Random springs in a harmonic face-centred cubic lattice: the zero-point energy

Atoms of mass 1 on the infinite face-centred cubic lattice have one displacement x each. A site has 12 neighbours. A bond costs ½K(x_i − x_j)², with K = 1. Independently, with probability 2/3, each bond has its stiffness multiplied by 1/4.
Bound the quantum ground-state energy per atom, e, with ħ = 1.

Bounds and ranges, including those in percent, are rounded outwards (lower ends down, upper ends up). Gaps and other percentages come from the printed bounds.

Let ξ = 1 or 1/4 be the factor on a bond's stiffness, so that ξ_k = ⟨ξᵏ⟩ = 1/2, 3/8, 11/32, 43/128. With D the force-constant matrix in mass-weighted coordinates, e = ½ tr √D per atom. This is 1.70660 to 1.70663 if every ξ = 1, and 0.85330 to 0.85332 if every ξ = 1/4. It is jointly concave in the ξ's and, as a trace norm, jointly convex in their square roots. By Jensen's inequality, the uniform crystal with ξ = 1/2 gives e ≤ 1.2068, and that with ξ = 4/9 = ⟨√ξ⟩² gives e ≥ 1.1377. The latter is also the energy of two pure domains, up to rounding.

At most μ₀ = 1 mode per atom can have ω > 0. The moments μ_k = tr Dᵏ per atom are sums over closed walks on the springs. Staying on one has the weight K(1/m_i + 1/m_j), and stepping to another at the same atom ±K/m. Using one bond j times brings a factor ξ_j:
μ₁ = 12ξ₁ = 6
μ₂ = 24ξ₂ + 132ξ₁² = 42
μ₃ = 48ξ₃ + 792ξ₁ξ₂ + 1272ξ₁³ = 324
μ₄ = 96ξ₄ + 2112ξ₁ξ₃ + 1188ξ₂² + 15720ξ₁²ξ₂ + 10224ξ₁⁴ = 42801/16

Now 2e sums ω over the modes, and μ_k sums ω²ᵏ. By Hölder's inequality, e ≤ ½√(μ₀μ₁) ≤ 1.2248 and e ≥ ½√(μ₁³/μ₂) ≥ 1.1338. Polynomials that are nonnegative for ω ≥ 0 and have no odd power beyond ω, summed over the modes, do better:
(ω − 2)²(ω − 3)²(ω² + 10ω + 31) = ω⁶ − 32ω⁴ + 583ω² − 1500ω + 1116 ≥ 0, so 3000e ≤ 1116μ₀ + 583μ₁ − 32μ₂ + μ₃, or e ≤ 1.1980.
ω(ω − 2)²(ω − 3)²(31ω³ + 310ω² + 1111ω + 1500) = 31ω⁸ − 842ω⁶ + 8623ω⁴ − 50004ω² + 54000ω ≥ 0, so 108000e ≥ 50004μ₁ − 8623μ₂ + 842μ₃ − 31μ₄, or e ≥ 1.1827.

Such polynomials with n double roots need the moments up to μ_2n, and the best roots are Gauss nodes. The moments are exact, from an expansion in the fluctuations of ξ with the listed number of terms.
n | μ_2n/μ_(2n−1) | terms | e ≥ | e ≤ | gap/upper bound | seconds from n − 1 to n
2 | 8.26 | 877 | 1.1836 | 1.1978 | 1.2% | 0.005
3 | 9.01 | 21265 | 1.1909 | 1.1953 | 0.37% | 0.07
4 | 9.52 | 498370 | 1.19290 | 1.19465 | 0.15% | 4
In all, 1.19290 ≤ e ≤ 1.19465.

The random mixture lies 4.8% to 5.1% above two pure domains. At other probabilities, with n = 3:
probability | μ₁ | μ₂ | e ≥ | e ≤ | excess over domains
0.1 | 11.1 | 134.6925 | 1.6369 | 1.6400 | 0.9% to 1.2%
0.25 | 9.75 | 105.52 | 1.5303 | 1.5338 | 2.4% to 2.8%
0.5 | 7.5 | 64.3125 | 1.3357 | 1.3398 | 4.3% to 4.7%
0.75 | 5.25 | 32.390625 | 1.1129 | 1.1173 | 4.3% to 4.8%
0.9 | 3.9 | 17.6925 | 0.9612 | 0.9652 | 2.4% to 2.9%